Bosons with attraction between neighbours on the zigzag chain at filling 1/2

Each site of the infinite zigzag chain (short bonds join i to i + 1, and long bonds i to i + 2) holds any number of bosons, n = b†b. A site has 2 short bonds and 2 long bonds.
H = −Σ_short K_ij − 0.1 Σ_long K_ij − 2 Σ_short n_i n_j − 0.2 Σ_long n_i n_j + Σ u_i, with K_ij = b_i†b_j + h.c. and u = 8n(n − 1).
Bound e, the lowest energy per site at mean density ⟨n⟩ = 1/2.

Bounds and percentage ranges are rounded outwards (lower ends down, upper ends up). Gaps and other percentages come from the printed numbers.

Anderson's bound writes H as a sum of overlapping cluster Hamiltonians h, each at least its lowest level. A chemical potential handles the density: replacing u by v = u + 2.65n shifts e by 1.325. Each h conserves N = Σ n, so small N can be diagonalized (levels at or near the minimum are rounded down, to certified floors). For the tail of large N, h is bounded by a sum of one-site floors, since ±K_ij ≤ n_i + n_j, and 2n_i n_j ≤ n_i² + n_j².
A short bond has h = −K₁₂ − 2n₁n₂ + (5/11)(v₁ + v₂). On |1, 1⟩, |2, 0⟩ (symmetrized) it is [9/22, −2; −2, 213/22]. For N = 0…2 the lowest levels are 0, 0.2045, −0.00389. For whole n the floor is (29/11)n² − (151/44)n ≥ 5n − 139/22 on each end, so h ≥ 5N − 139/11, which is at least 2.36363 from N = 3 on.
A long bond has 0.1 times the h of a short bond.
So e ≥ −1.325 − 0.00389 − 0.00039 ≥ −1.3293.

For the star of bonds around a site, let h be 0.51u + 0.92n at the centre, plus the mean of 0.45u + 1.46n − K − 2n n_centre over its 2 short neighbours, plus the mean of 0.04u + 0.13n − 0.1K − 0.2n n_centre over its 2 long neighbours. For N = 0…10 the lowest levels are 0, 0.0349, 0.0401, 0.0141, −0.0028, −0.00319, 0.2763, 0.5691, 1.1668, 1.7789, 2.6945. For whole n the floor is 2.98n² − 4.26n ≥ 0.7n − 1.98 on the centre, 1.3n² − 1.57n ≥ 0.7n − 0.97 on each of 2 tips and 0.11n² − 0.145n ≥ 0.7n − 1.62 on each of 2 tips, so h ≥ 0.7N − 7.16, which is at least 0.54 from N = 11 on. The stars add up to H with u replaced by u + 2.51n, so e ≥ −1.255 − 0.00319 ≥ −1.2582.

Trial states bound e from above. The best Gutzwiller product of one-site states that was found has probabilities P(0), P(1), … ≈ 0.505, 0.490, 0.005, <0.001, … with |⟨b⟩| = 0.57. From its unrounded amplitudes, on-site energy 0.0797, neighbours' interaction −0.55 and hopping −0.7085 give e ≤ −1.1788. Products of clusters of 2 sites, holding 1/2 of the short bonds, give −1.1852. Matrix-product states of bond dimension 2, 4, 8 and 12 give −1.1902, −1.2164, −1.2178 and −1.2186.

In the table, a cluster's bonds first have equal weights within a class, each with its share of its ends. Then each u, n, K_ij and n_i n_j gets its own weight. The chemical potential is optimized for every entry. Sectors up to the listed N (lower for a row's smaller clusters) are certified one by one, on symmetric states, which hold the lowest level by Perron–Frobenius. A double star is a bond and every bond that touches it. A star's rim is the bonds among its tips. 'With all neighbours' adds every adjacent site, and all bonds among them. Gaps from the reweighted bounds to −1.2186 are relative to T = 0.360, the size of the hopping energy in the matrix-product state.
clusters | sites | N ≤ | states in the largest sector | e ≥ (equal) | e ≥ (reweighted) | gap | seconds
bonds | 2, 2 | 24 | 13 | −1.3272 | −1.3272 | 30% | 0.1
triangles | 3 | 5 | 12 | −1.2655 | −1.2622 | 12% | 0.05
two triangles on one bond | 4 | 6 | 44 | −1.2479 | −1.2441 | 7.1% | 0.09
stars | 5 | 11 | 448 | −1.2613 | −1.2566 | 11% | 0.5
stars with their rims | 5 | 8 | 255 | −1.2402 | −1.2360 | 4.8% | 0.2
6 consecutive sites | 6 | 9 | 1001 | −1.2357 | −1.2313 | 3.5% | 0.4
double stars | 6, 7 | 15 | 27192 | −1.2438 | −1.2360 | 4.8% | 14
triangles with all neighbours | 7 | 10 | 4032 | −1.2328 | −1.2284 | 2.7% | 1
bonds with all neighbours | 6, 7 | 10 | 4032 | −1.2357 | −1.2285 | 2.8% | 2
8 consecutive sites | 8 | 14 | 58200 | −1.2307 | −1.2269 | 2.3% | 28
9 consecutive sites | 9 | 13 | 101850 | −1.2295 | −1.2260 | 2.1% | 38

Once averaged over the lattice's symmetries, a state has the same ⟨n⟩, ⟨u⟩ and ⟨K⟩ throughout each class, and reweighting exploits that. The optimum of the equally weighted 9 consecutive sites has these uncertified averages:
part | averages | its best share of the class's u or K
α: 2 sites of degree 2 | ⟨n⟩ = 0.52, ⟨u⟩ = 0.139 | 0.05
β: 2 sites of degree 3 | ⟨n⟩ = 0.51, ⟨u⟩ = 0.120 | 0.15
γ: 2 sites of degree 4 | ⟨n⟩ = 0.50, ⟨u⟩ = 0.112 | 0.26
δ: 2 sites of degree 4 | ⟨n⟩ = 0.49, ⟨u⟩ = 0.110 | 0.35
ε: 1 site of degree 4 | ⟨n⟩ = 0.49, ⟨u⟩ = 0.109 | 0.19
2 short bonds α–β | ⟨K⟩ = 0.40 | 0.10
2 long bonds α–γ | ⟨K⟩ = 0.28 | 0.09
2 short bonds β–γ | ⟨K⟩ = 0.36 | 0.21
2 long bonds β–δ | ⟨K⟩ = 0.26 | 0.28
2 short bonds γ–δ | ⟨K⟩ = 0.37 | 0.31
2 long bonds γ–ε | ⟨K⟩ = 0.28 | 0.41
2 short bonds δ–ε | ⟨K⟩ = 0.38 | 0.38
1 long bond δ–δ | ⟨K⟩ = 0.29 | 0.22
After reweighting, ⟨u⟩ = 0.109 to 0.115 on sites, ⟨K⟩ = 0.37 on short bonds and ⟨K⟩ = 0.27 on long bonds. Leaving the weights of n, of u or of the bonds unoptimized gives −1.2264, −1.2280 or −1.2290. With all weights free, also making equivalent sites agree on every P(n) up to n = 4 is inconclusive, as that search ended with a weaker bound. Thus −1.2260 ≤ e ≤ −1.2186, and the Gutzwiller bound is too high by 11% to 14% of T.

With the hopping scaled by s, using reweighted triangles with all neighbours:
s | e ≥ | Gutzwiller e ≤ | its largest |⟨b⟩|
1/4 | −1.1076 | −0.6923 | 0.52
1/2 | −1.1307 | −0.8444 | 0.53
3/4 | −1.1703 | −1.0066 | 0.55
5/4 | −1.3904 | −1.3607 | 0.58
3/2 | −1.6025 | −1.5518 | 0.60
2 | −2.0479 | −1.9585 | 0.62
As e is concave in s, the true hopping energy at s = 1 is at least (−1.3904 + 1.2186)/0.25 = −0.6872 and at most (−1.2186 + 1.1703)/0.25 = −0.1932.